Conditions for an energy difference from 2-RDM bounds: 6 electrons in 6 orbitals of phenylacetylene

Phenylacetylene (C₈H₆, SMILES C#Cc1ccccc1, with its heavy atoms numbered from the left). Bond lengths in Å: C4–C5, C7–C8 1.38; C5–C6, C6–C7, C3–C8 1.39; C6–H12 1.08. We keep 6 electrons in 6 delocalized RHF/6-31G orbitals, named by their main parts, and freeze the other 48. Filled in the mean field: 1 = σ(C6–H12), 2 = π(C4–C5–C6) + π(C6–C7–C8), 3 = π(C4–C5–C6) − π(C6–C7–C8). Empty: 4 = π*(C5–C6–C7) − π*(C3–C8–C7), 5 = π*(C5–C6–C7) + π*(C3–C8–C7), 6 = σ*(C6–H12).

H = Σ h_pq E_pq + ½ Σ (pq|rs)(E_pq E_rs − δ_qr E_ps), where E_pq = a_p†a_q + b_p†b_q, and a and b annihilate up and down electrons. Our bounds are for this finite model, defined by these rounded integrals, with h_pq = h_qp, (pq|rs) = (qp|rs) = (rs|pq) and all others zero. Repulsion integrals under 8 were replaced by their mean field. All energies are in millihartree.
h11 = −2499, h22 = −2042, h33 = −1612, h44 = −1447, h55 = −1459, h66 = −1592, h16 = −192, h24 = 196, h25 = 126, h34 = −85, h35 = 85, h45 = −271
(11|11) = 693, (11|22) = 352, (11|33) = 214, (11|44) = 279, (11|55) = 312, (11|66) = 649, (22|22) = 380, (22|33) = 293, (22|44) = 311, (22|55) = 351, (22|66) = 351, (33|33) = 321, (33|44) = 295, (33|55) = 313, (33|66) = 216, (44|44) = 345, (44|55) = 317, (44|66) = 280, (55|55) = 432, (55|66) = 313, (66|66) = 656
(12|12) = 16, (14|14) = 13, (15|15) = 14, (16|16) = 160, (23|23) = 67, (24|24) = 56, (25|25) = 61, (26|26) = 11, (34|34) = 57, (35|35) = 55, (45|45) = 81, (46|46) = 9, (56|56) = 10
(11|24) = −87, (11|25) = −70, (11|34) = 24, (11|35) = −25, (11|45) = 100, (22|16) = 70, (22|24) = −37, (22|25) = −16, (22|34) = 29, (22|35) = −29, (22|45) = 64, (33|16) = 31, (33|24) = 23, (33|25) = 22, (33|45) = −11, (44|16) = 55, (44|23) = 9, (44|25) = −24, (44|35) = 24, (55|16) = 63, (55|23) = −67, (55|24) = −33, (55|25) = 19, (55|34) = −33, (55|35) = −42, (66|24) = −86, (66|25) = −69, (66|34) = 24, (66|35) = −24, (66|45) = 99
(12|14) = −14, (12|15) = −14, (12|26) = 11, (12|46) = −10, (12|56) = −11, (14|15) = 13, (14|26) = −10, (14|46) = 10, (14|56) = 10, (15|26) = −10, (15|46) = 10, (15|56) = 11, (16|24) = −28, (16|25) = −25, (16|45) = 31, (23|24) = 22, (23|25) = −22, (23|34) = 45, (23|35) = 29, (23|45) = 28, (24|25) = 29, (24|35) = 23, (24|45) = −33, (25|35) = −30, (25|45) = −24, (26|46) = −10, (26|56) = −10, (34|35) = −9, (34|45) = 50, (35|45) = −24, (46|56) = 10

Let Δ be the energy of the lowest triplet with 6 electrons less that of the lowest singlet with 6, which is a spin gap within these orbitals. The difference of two lower bounds only estimates Δ. A rigorous window takes each lower bound against the other state's upper bound, so its width is the sum of the two gaps. Which conditions narrow it? The variational 2-RDM (two-electron reduced density matrix) lower bound, or bootstrap, is a semidefinite program. Its unknowns are the one- and two-body moments (expectation values), and it minimizes ⟨H⟩ under conditions that the true state meets. The moments that it finds, the minimizer, need not be those of any state. They can be taken real, and averaged over spin rotations and the changes of orbitals' signs that leave H unchanged. For an open shell, averaging over rotations makes the program smaller but the bound weaker. We start with the sum rules ⟨N⟩ = 6, ⟨E_pq N⟩ = 6⟨E_pq⟩ and ⟨S²⟩ = 0 for the singlet, or ⟨N⟩ = 6, ⟨E_pq N⟩ = 6⟨E_pq⟩ and ⟨S²⟩ = 2 for the triplet, and with ⟨O†O⟩ ≥ 0 for every O that removes two electrons (the P condition), adds two (Q) or moves one (G). At each step we try further conditions, going on to larger ones, up to a limit, if none gains much. We shortlist them by their results, and from that list keep for both states the cheapest that narrows the window at least half as much as the best. Where a cost differs between the states we give the larger.

For orbital 1, say, α1 = a1†a1, β1 = b1†b1, α1′ = 1 − α1, n1 = E11, m1 = 2 − n1, q1 = n1 − 1, S1 is its spin, and z1, s1 and d1 project on zero, single and double occupation. Numbers are computed in floating point unless they are called proved. Proved bounds are rounded outwards. Unproved energies and gains can be off by 1 in their last digit, as we round them so that they add up. Working uses the printed numbers, an expectation value given without working uses the unrounded moments, and a 0 may be a small number rounded.

The upper bounds come from trial states. Their main configurations are given as the number of electrons in each orbital, with their weights rounded down.
With 6 electrons, the lowest singlet eigenvector is at −7680.648, with 222000 96.4%, 022002 0.74%, 220200 0.56%, 202020 0.33%, 202200 0.32%, 211110 0.31%.
With 6 electrons, the lowest triplet eigenvector is at −7440.201, with 221100 87.5%, 212100 4.2%, 212010 2.5%, 221010 1.9%, 211110 0.79%, 021102 0.66%.
They put Δ at 240.447.

Step 1. P, Q and G leave gaps of 3.421 and 67.847. So the difference of the two lower bounds has an error of −64.426, and the window on Δ has width 71.268.

We look at the singlet. We show a few of the moments, rounded, in units of 10⁻⁴. We mostly pick ones that differ a lot from the trial state's, or that a test below depends on.
moment | meaning | trial state | minimizer
z1 | σ(C6–H12) empty | 79 | 89
m1m3 | holes in σ(C6–H12) times holes in orbital 3 | 5 | 121
m3n6 | holes in orbital 3 times electrons in σ*(C6–H12) | 5 | 107
n4n5 | electrons in orbital 4 times electrons in orbital 5 | 77 | 219
S1·S3 | spin correlation of σ(C6–H12) and orbital 3 | 0 | −7
E42E53 | electrons from orbital 2 to orbital 4 and from orbital 3 to orbital 5 | −1128 | −1407
E52E53 | electrons from orbital 2 to orbital 5 and from orbital 3 to orbital 5 | 741 | 904
Against the trial state, the minimizer changes the terms of H that move no electrons by +4.56. Among the others, it saves most on moving two electrons from orbitals 2 and 3 to orbitals 4 and 5 (−1.29), then two electrons from orbitals 2 and 3 to orbital 5 (−0.97), then two electrons from σ(C6–H12) and orbital 2 to orbital 4 and σ*(C6–H12) (−0.95).
With K = n4 + n5 + n6 electrons excited, ⟨K(K − 1)⟩/⟨K⟩ would be 1 for double excitations alone. It is 1.04 in the trial state and 1.79 in the minimizer, whose excitations come in larger bunches.

To find the numbered tests, we scan thousands of simple inequalities at the minimizer, and pick a few that it breaks, favouring short ones with a large estimated gain. For contrast, we sometimes add one that it meets.

(1) W = 3 S1·S2 + 2 S1·S3 vanishes unless σ(C6–H12) has an unpaired electron. If only orbital 2 has one too, W ≥ −9/4, and if only 3 has, W ≥ −3/2. If both have, W is 5/4 in the quartet and −5/4 ± ½√7 in the doublets. So, rounding down, W ≥ −(21/8) s1.
⟨(21/8) s1 + 3 S1·S2 + 2 S1·S3⟩ = (21/8)(8) + 3(−13) + 2(−7) = −32, which is impossible. The trial state gives 14.3.

We look at the triplet.
moment | meaning | trial state | minimizer
d6 | σ*(C6–H12) doubly occupied | 76 | 235
q4 | excess electrons in orbital 4 | −415 | −6730
s4 | orbital 4 singly occupied | 9474 | 3113
S1·S4 | spin correlation of σ(C6–H12) and orbital 4 | 1 | 123
E61² | a pair from σ(C6–H12) to σ*(C6–H12) | −1735 | −3006
Against the trial state, the minimizer changes the terms of H that move no electrons by −64.17. Among the others, it saves most on moving a pair from σ(C6–H12) to σ*(C6–H12) (−20.34).

(2) The spin of orbital 4 can couple to σ(C6–H12) only while that holds one electron, and S1·S4 is −¾ in a singlet and ¼ in a triplet. So S1·S4 ≤ ¼ s1.
⟨¼ s1 − S1·S4⟩ = ¼(32) − 123 = −115, which is impossible. The trial state gives 5.2.

(3) X = β3 + α6 − β6 takes integer values, so X(X − 1) ≥ 0.
⟨½X(X − 1)⟩ = ⟨β6 + β3α6 − β3β6 − α6β6⟩ = 253 + 84 − 169 − 235 = −67, which is impossible. The trial state gives 12.6.

Erdahl's T1 condition is ⟨O†O + OO†⟩ ≥ 0 for any sum O of products of three annihilators. The three-body terms cancel. T2 is like T1, but for products of a creator followed by two annihilators. Braces limit O to some orbitals. Three sets in braces give the orbitals for each of O's three factors. We can ask that a few orbitals have a positive reduced density matrix, with only the electron numbers and spins that the other orbitals can complete. Its higher moments are new unknowns, shared with any other condition on those orbitals.
A condition's cost is its number of Lagrange multipliers: one for an equation or inequality, and r(r + 1)/2 for each spin block with r rows, which makes 2034 for P, Q and G. Its gain is the rise in the bound when we add it and solve again.
To search for good orbitals for a type of condition, we estimate the gains of many choices for one state, solve with up to three of the most promising, and list the best for that state. Other candidates may just take the orbitals of a numbered test. In all we solve with 11 conditions, and list 8.
condition | cost | singlet's gain | triplet's gain | error | width
(2) alone | 1 | 0.041 | 2.111 | −62.356 | 69.116
(3) for every choice of orbitals | 30 | 0.039 | 2.348 | −62.117 | 68.881
(2) for every choice of orbitals | 30 | 0.161 | 8.500 | −56.087 | 62.607
T1 on {3,4,5} | 37 | 0.338 | 1.187 | −63.577 | 69.743
T1 on {1,2,6} | 37 | 0.096 | 4.168 | −60.354 | 67.004
T2 on {2,3,4,5}†{6}{1,6} | 88 | 0.394 | 10.536 | −54.284 | 60.338
T1 on {6}{1,6}{2,3,4,5} | 88 | 0.595 | 10.461 | −54.560 | 60.212
density matrix of {1,2,3} | 105 | 0.101 | 57.179 | −7.348 | 13.988
We keep the density matrix of {1,2,3}, and the gaps become 3.320 and 10.668.

Step 2. The triplet has the larger gap.
moment | meaning | trial state | minimizer
d6 | σ*(C6–H12) doubly occupied | 76 | 117
q4 | excess electrons in orbital 4 | −415 | −626
m1m2 | holes in σ(C6–H12) times holes in orbital 2 | 31 | 291
S2·S6 | spin correlation of orbital 2 and σ*(C6–H12) | 2 | 53
E61² | a pair from σ(C6–H12) to σ*(C6–H12) | −1735 | −2045

The negative eigenvalues of the whole T1 matrix, over spin orbitals, add up to −1585 in those units, with most weight on products of the orbitals 146 (9%), 235 (7%), 156 (7%) and 126 (7%). Those of T2 add up to −5317, led by 6†16 (3%), 6†26 (3%), 2†16 (3%) and 1†14 (3%).

(4) The spin of orbital 2 can couple to σ*(C6–H12) only while that holds one electron. So S2·S6 ≤ ¼ s6.
⟨¼ s6 − S2·S6⟩ = ¼(21) − 53 ≈ −48, which is impossible. The trial state gives 4.

(5) This tests the spins and occupations of σ(C6–H12), orbital 2 and σ*(C6–H12) with the T2 operators u = a2†a1a6 and v = b2†a1b6, writing (u,v) for ⟨u†v + vu†⟩.
(u,u) = ⟨α1α2′α6 + α1′α2α6′⟩ = ⟨α1′ − α1′α2′ − α1′α6 + α2′α6⟩ = 130 − 73 − 126 + 48 = −21, which is already impossible
(v,v) = ⟨α1β2′β6 + α1′β2β6′⟩ = ⟨α1′ − α1′β2′ − α1′β6 + β2′β6⟩ = 130 − 73 − 120 + 48 = −15, which is already impossible
(u,v) = ⟨a2†b6†b2a6⟩ = −36
For O = u + v, (O,O) = −21 + (−15) + 2(−36) = −108, which is impossible. The trial state gives 11.1.

(6) An orbital that is empty or doubly occupied acts as a spin ½ (Anderson's pseudospin), which adding a pair flips. W = ¼[(n4 − 1)(n6 − 1) − (E46² + E64²)] is a product of the pseudospins of orbital 4 and σ*(C6–H12). It is ¼ or −¾ if neither is singly occupied, and otherwise 0. So W ≤ ¼(1 − s4).
⟨¼(1 − s4) − W⟩ = ⟨¼ + ¼ q4 − ¼ s4 − ¼ q4n6 + ½ E64²⟩ = 2500 + ¼(−626) − ¼(9311) − ¼(−31) + ½(−25) = 11, so it holds. The trial state gives 29.2.

Doublet or quartet limits O to that spin.
We solve with 15 conditions, and list 8.
condition | cost | singlet's gain | triplet's gain | error | width
density matrix of {2,6} | 15 | 0.023 | 0.427 | −6.944 | 13.538
(4) for every choice of orbitals | 30 | 0.070 | 1.381 | −6.037 | 12.537
T2 on {2,4,5}†{1,6}{1,6} | 84 | 0.283 | 2.240 | −5.391 | 11.465
(5) for every choice of orbitals | 120 | 0.050 | 1.262 | −6.136 | 12.676
quartet T2 on {2,3,4,5} | 300 | 1.335 | 0.000 | −8.683 | 12.653
quartet T2 on {1,2,4,6} | 300 | 0.323 | 0.196 | −7.475 | 13.469
quartet T2 on {1,2,3,5,6}†{1,4,6}{2,4,6} | 465 | 0.486 | 0.349 | −7.485 | 13.153
T1 on {2,6}{2,4,5}{1,4,5,6} | 480 | 0.789 | 3.040 | −5.097 | 10.159
We keep T2 on {2,4,5}†{1,6}{1,6}, and the gaps become 3.037 and 8.428.

Step 3. The triplet has the larger gap.
moment | meaning | trial state | minimizer
d5 | orbital 5 doubly occupied | 92 | 179
m1n6 | holes in σ(C6–H12) times electrons in σ*(C6–H12) | 329 | 414
m2n5 | holes in orbital 2 times electrons in orbital 5 | 726 | 1013
q3n6 | excess electrons in orbital 3 times electrons in σ*(C6–H12) | 12 | 189
E52² | a pair from orbital 2 to orbital 5 | −1470 | −1870

(7) X = α1′ + β1′ + α3 − α6 − β6 takes integer values, so X(X − 1) ≥ 0.
⟨½X(X − 1)⟩ = ⟨α6 + β6 + α1′β1′ + α1′α3 + β1′α3 − α1′α6 − β1′α6 − α1′β6 − β1′β6 − α3α6 − α3β6 + α6β6⟩ = 106 + 106 + 102 + 82 + 82 − 106 − 101 − 101 − 106 − 101 − 100 + 100 = −37, which is impossible. The trial state gives 3.3.

(8) X = q3 + n5 − m2, the electrons in orbitals 2, 3 and 5 less 3, takes integer values, so X² ≥ X.
⟨X⟩ = ⟨q3 + n5 − m2⟩ = 742 + 921 − 1093 = 570
⟨X²⟩ = ⟨1 + m2 + n5 + 2 z2 − s3 + 2 d5 − 2 m2q3 − 2 m2n5 + 2 q3n5⟩ = 10000 + 1093 + 921 + 2(178) − 9142 + 2(179) − 2(657) − 2(1013) + 2(102) = 450
⟨½X(X − 1)⟩ = ½(450) − ½(570) = −60, which is impossible. The trial state gives 57.

We solve with 14 conditions, and list 8.
condition | cost | singlet's gain | triplet's gain | error | width
(7) alone | 1 | 0.000 | 0.257 | −5.134 | 11.208
(8) for every choice of orbitals | 20 | 0.000 | 0.143 | −5.248 | 11.322
T1 on {2,3,5} | 37 | 0.051 | 0.640 | −4.802 | 10.774
density matrix of {1,3,6} | 105 | 0.061 | 0.786 | −4.666 | 10.618
T1 on {2,3}{4,5}{2,3,4} | 115 | 0.893 | 2.545 | −3.739 | 8.027
doublet T2 on {6}†{1,6}{2,3,4,5} | 136 | 0.079 | 0.193 | −5.277 | 11.193
T1 on {3,5}{2,3,4}{2,4,5} | 181 | 1.573 | 3.130 | −3.834 | 6.762
T2 on {2,5}†{2,4,5}{3,4,5} | 484 | 0.536 | 0.939 | −4.988 | 9.990
We keep T1 on {2,3}{4,5}{2,3,4}, and the gaps become 2.144 and 5.883.

T2′ extends T2 by letting each of its two squares add its own single annihilators, on any of the same orbitals, to O.
For comparison, P, Q and G would leave 0.301 and 51.177 with all of T1 at a cost of 2695, or 0.028 and 50.773 with all of T2′ at a cost of 30201.

For the member of the multiplet with Sz = S, which S₊ annihilates, instead of the average over rotations, P, Q and G alone would cost 5772 and leave an energy gap of 1.685 for the triplet.

For the conditions that we kept, the Lagrange multipliers write H as a constant plus terms with nonnegative expectation values (a sum-of-squares certificate, too long to print). Rounding them and the trial states, checking in exact arithmetic and rounding the result outwards proves −7682.792 ≤ E(singlet) ≤ −7680.647 and −7446.084 ≤ E(triplet) ≤ −7440.201.
So 234.563 ≤ Δ ≤ 242.591.